Ground-state phase diagram of the Ising model on the stuffed kagome lattice

The infinite stuffed kagome lattice consists of the integer points (x, y), of type A where x and y are both even and B elsewhere, with metric R² = x² + xy + y². Each site has a spin σ = ±1, and H = Σ J σᵢσⱼ, counting each pair once, with couplings labelled by symmetry class.

class | R² | example | pairs per site
1 | 1 | (0,0) to (1,0), A–B | 3/2
1′ | 1 | (1,0) to (0,1), B–B | 3/2
2′ | 3 | (−1,0) to (0,1), B–B | 3/2
3″ | 4 | (−1,0) to (1,0), B–B, ends share 1 class-1 neighbour | 3/4

Bound the ground-state energy per site, E₀, for all real J₁, J₁′, J₂′ and J₃″.

With spatial averages C = ⟨σᵢσⱼ⟩, the energy per site is E = (3/2)J₁C₁ + (3/2)J₁′C₁′ + (3/2)J₂′C₂′ + (3/4)J₃″C₃″. An inequality that holds in every state of a small cluster can be averaged over all the cluster's symmetry images. That makes it a linear constraint on these moments in any configuration, periodic or not. Below, a, b, c, … are the values on a cluster's sites, in order, and brackets give the classes of their pairs.

On the straight row a (−1,0), b (0,0), c (1,0) [ab, bc in class 1; ac in 3″], ⟨(a−b+c)²⟩ = 3 − 4C₁ + 2C₃″ ≥ 1, as the sum is odd, so L₁ = 1 − 2C₁ + C₃″ ≥ 0.
On the triangle a (−1,0), b (0,0), c (0,1) [ab, bc in 1; ac in 2′], (a−b+c)² ≥ 1 gives L₂ = 1 − 2C₁ + C₂′ ≥ 0.
On (0,0), (1,0), (0,1) [ab, ac in 1; bc in 1′], (b+c−a)² ≥ 1 gives L₃ = 1 − 2C₁ + C₁′ ≥ 0.
On (1,0), (−1,1), (0,1) [ac, bc in 1′; ab in 2′], (a+b−c)² ≥ 1 gives L₄ = 1 − 2C₁′ + C₂′ ≥ 0.
On (−1,0), (1,0), (0,1) [bc in 1′; ac in 2′; ab in 3″], (a+b−c)² ≥ 1 gives L₅ = 1 − C₁′ − C₂′ + C₃″ ≥ 0.
On (1,−1), (−1,0), (0,1) [all pairs in class 2′], (a+b+c)² ≥ 1 gives L₆ = 1 + 3C₂′ ≥ 0.
On the sites of L₅, (b+c−a)² ≥ 1 gives L₇ = 1 + C₁′ − C₂′ − C₃″ ≥ 0.
On (1,0), (0,1), (1,1) [all pairs in class 1′], (a+b+c)² ≥ 1 gives L₈ = 1 + 3C₁′ ≥ 0.
On the sites of L₁, (a+b+c)² ≥ 1 gives L₉ = 1 + 2C₁ + C₃″ ≥ 0.
On the sites of L₂, (a+b+c)² ≥ 1 gives L₁₀ = 1 + 2C₁ + C₂′ ≥ 0.
On the sites of L₃, (a+b+c)² ≥ 1 gives L₁₁ = 1 + 2C₁ + C₁′ ≥ 0.
On a (0,−1), b (−1,0), c (1,0), d (−1,1), e (0,1) [ab, bd, ce, de in 1′; ac, ad, be, cd in 2′; ae, bc in 3″], ⟨(a−b+c+d−e)²⟩ = 5 − 8C₁′ + 8C₂′ − 4C₃″ ≥ 1, so L₁₂ = 1 − 2C₁′ + 2C₂′ − C₃″ ≥ 0.
On the centred hexagon a (0,−1), b (1,−1), c (−1,0), d (0,0), e (1,0), f (−1,1), g (0,1) [ad, bd, cd, de, df, dg in 1; ab, ac, be, cf, eg, fg in 1′; ae, af, bc, bg, cg, ef in 2′; ag, bf, ce in 3″], ⟨(a+b+c−d+e+f+g)²⟩ = 7 − 12C₁ + 12C₁′ + 12C₂′ + 6C₃″ ≥ 1, so L₁₃ = 1 − 2C₁ + 2C₁′ + 2C₂′ + C₃″ ≥ 0.
On the sites of L₁₃, ⟨(a+b+c+d+e+f+g)²⟩ = 7 + 12C₁ + 12C₁′ + 12C₂′ + 6C₃″ ≥ 1, so L₁₄ = 1 + 2C₁ + 2C₁′ + 2C₂′ + C₃″ ≥ 0.
On the sites of L₁₃, ⟨(a+b+c−3d+e+f+g)²⟩ = 15 − 36C₁ + 12C₁′ + 12C₂′ + 6C₃″ ≥ 1, so L₁₅ = 7 − 18C₁ + 6C₁′ + 6C₂′ + 3C₃″ ≥ 0.
On the sites of L₁₃, ⟨(a+b+c+3d+e+f+g)²⟩ = 15 + 36C₁ + 12C₁′ + 12C₂′ + 6C₃″ ≥ 1, so L₁₆ = 7 + 18C₁ + 6C₁′ + 6C₂′ + 3C₃″ ≥ 0.

These enclose a polytope with 15 vertices. As E is linear, its least value at a vertex bounds E₀ from below.

vertex | k with Lₖ = 0 | C₁ | C₁′ | C₂′ | C₃″ | E
I | 1, 2, 3, 4, 5, 7, 12 | 1 | 1 | 1 | 1 | (6J₁ + 6J₁′ + 6J₂′ + 3J₃″)/4
II | 2, 3, 6, 7, 8, 12, 13, 15 | 1/3 | −1/3 | −1/3 | 1 | (2J₁ − 2J₁′ − 2J₂′ + 3J₃″)/4
III | 6, 7, 8, 10, 11, 12, 14, 16 | −1/3 | −1/3 | −1/3 | 1 | (3J₃″ − 2J₁ − 2J₁′ − 2J₂′)/4
IV | 4, 5, 7, 9, 10, 11, 12 | −1 | 1 | 1 | 1 | (6J₁′ + 6J₂′ + 3J₃″ − 6J₁)/4
V | 1, 2, 3, 15 | 2/3 | 1/3 | 1/3 | 1/3 | (4J₁ + 2J₁′ + 2J₂′ + J₃″)/4
VI | 1, 2, 4, 6, 12, 13, 15 | 1/3 | 1/3 | −1/3 | −1/3 | (2J₁ + 2J₁′ − 2J₂′ − J₃″)/4
VII | 1, 3, 8, 13, 15 | 1/3 | −1/3 | 1/3 | −1/3 | (2J₁ − 2J₁′ + 2J₂′ − J₃″)/4
VIII | 6, 8, 13, 14 | 0 | −1/3 | −1/3 | 1/3 | (J₃″ − 2J₁′ − 2J₂′)/4
IX | 4, 6, 9, 10, 12, 14, 16 | −1/3 | 1/3 | −1/3 | −1/3 | (2J₁′ − 2J₁ − 2J₂′ − J₃″)/4
X | 8, 9, 11, 14, 16 | −1/3 | −1/3 | 1/3 | −1/3 | (2J₂′ − 2J₁ − 2J₁′ − J₃″)/4
XI | 9, 10, 11, 16 | −2/3 | 1/3 | 1/3 | 1/3 | (2J₁′ + 2J₂′ + J₃″ − 4J₁)/4
XII | 1, 3, 5, 7, 8 | 1/3 | −1/3 | 1 | −1/3 | (2J₁ − 2J₁′ + 6J₂′ − J₃″)/4
XIII | 5, 7, 8, 9, 11 | −1/3 | −1/3 | 1 | −1/3 | (6J₂′ − 2J₁ − 2J₁′ − J₃″)/4
XIV | 1, 4, 5, 6, 9, 13, 14 | 0 | 1/3 | −1/3 | −1 | (2J₁′ − 2J₂′ − 3J₃″)/4
XV | 1, 5, 8, 9, 13, 14 | 0 | −1/3 | 1/3 | −1 | (2J₂′ − 2J₁′ − 3J₃″)/4

Periodic structures realize these:
I: σ = +1 everywhere.
II: σ = −1 only at (0,1), with periods (2,0), (0,2) (4-site cell).
III: σ = −1 only where x + y ≡ 1 mod 2 (4-site cell).
IV: σ = +1 on type A and σ = −1 on type B.
V: σ = −1 only at (0,1), with periods (2,0), (−2,4) (8-site cell).
VI: σ = +1 only where y ≡ 1 mod 4 (8-site cell).
VII: σ = +1 only where 2x + y ≡ 1 mod 4 (8-site cell).
VIII: σ = −1 only at (0,0), (0,1), (1,1), (0,3), with periods (2,0), (−2,4) (8-site cell).
IX: σ = −1 only at (0,0), (1,2), (0,3), (1,3), with periods (2,0), (−2,4) (8-site cell).
X: σ = −1 only where 2x + y ≡ 0, 1 mod 4 (8-site cell).
XI: σ = +1 only at (0,0), (0,1), (0,2), with periods (2,0), (−2,4) (8-site cell).
XII: σ = +1 only at (0,0), (0,1), (3,1), (0,2), (1,2), with periods (2,2), (−2,4) (12-site √3×√3 cell).
XIII: σ = +1 only at (0,0), (1,0), (2,1), (0,2), (1,3), with periods (2,2), (−2,4) (12-site √3×√3 cell).
XIV: σ = −1 only at (0,0), (1,0), (3,2), (0,3), (1,3), (2,3), (3,3), with periods (4,0), (0,4) (16-site 2×2 cell).
XV: σ = +1 only at (0,0), (1,0), (1,1), (2,1), (3,1), (3,2), (0,3), with periods (4,0), (0,4) (16-site 2×2 cell).

As all 15 are realized, the bound is always exact. A realized vertex is a ground state wherever no adjacent vertex (in brackets) is lower, for example:
XIII: J₃″ ≥ 2J₂′ (III), 2J₁′ + J₃″ ≥ J₁ (IV), J₂′ ≤ 0 (X), J₁ ≥ 0 (XII), J₁ ≥ 2J₂′ + J₃″ (XV).
XIV: 3J₁ + 2J₁′ + 4J₂′ + 3J₃″ ≥ 0 (I), 2J₁′ + 4J₂′ + 3J₃″ ≥ 3J₁ (IV), J₁ + J₃″ ≥ 0 (VI), J₃″ ≥ J₁′ (VIII), J₃″ ≥ J₁ (IX), J₂′ ≥ J₁′ (XV).
XV: J₁ + J₃″ ≥ 0 (VII), J₃″ ≥ J₂′ (VIII), J₃″ ≥ J₁ (X), J₁ + 2J₂′ + J₃″ ≥ 0 (XII), 2J₂′ + J₃″ ≥ J₁ (XIII), J₁′ ≥ J₂′ (XIV).

The last table starts from the box in which each moment has its own range, and admits the Lₖ by cluster size. It counts the region's vertices and those that a structure realizes. The searches whose results were kept took 0.4 s.

inequalities | vertices | realized | relative volume
none | 16 | 2 | 16.6
up to 3 sites | 15 | 10 | 1.29
up to 5 sites | 13 | 10 | 1.09
up to 7 sites | 15 | 15 | 1.00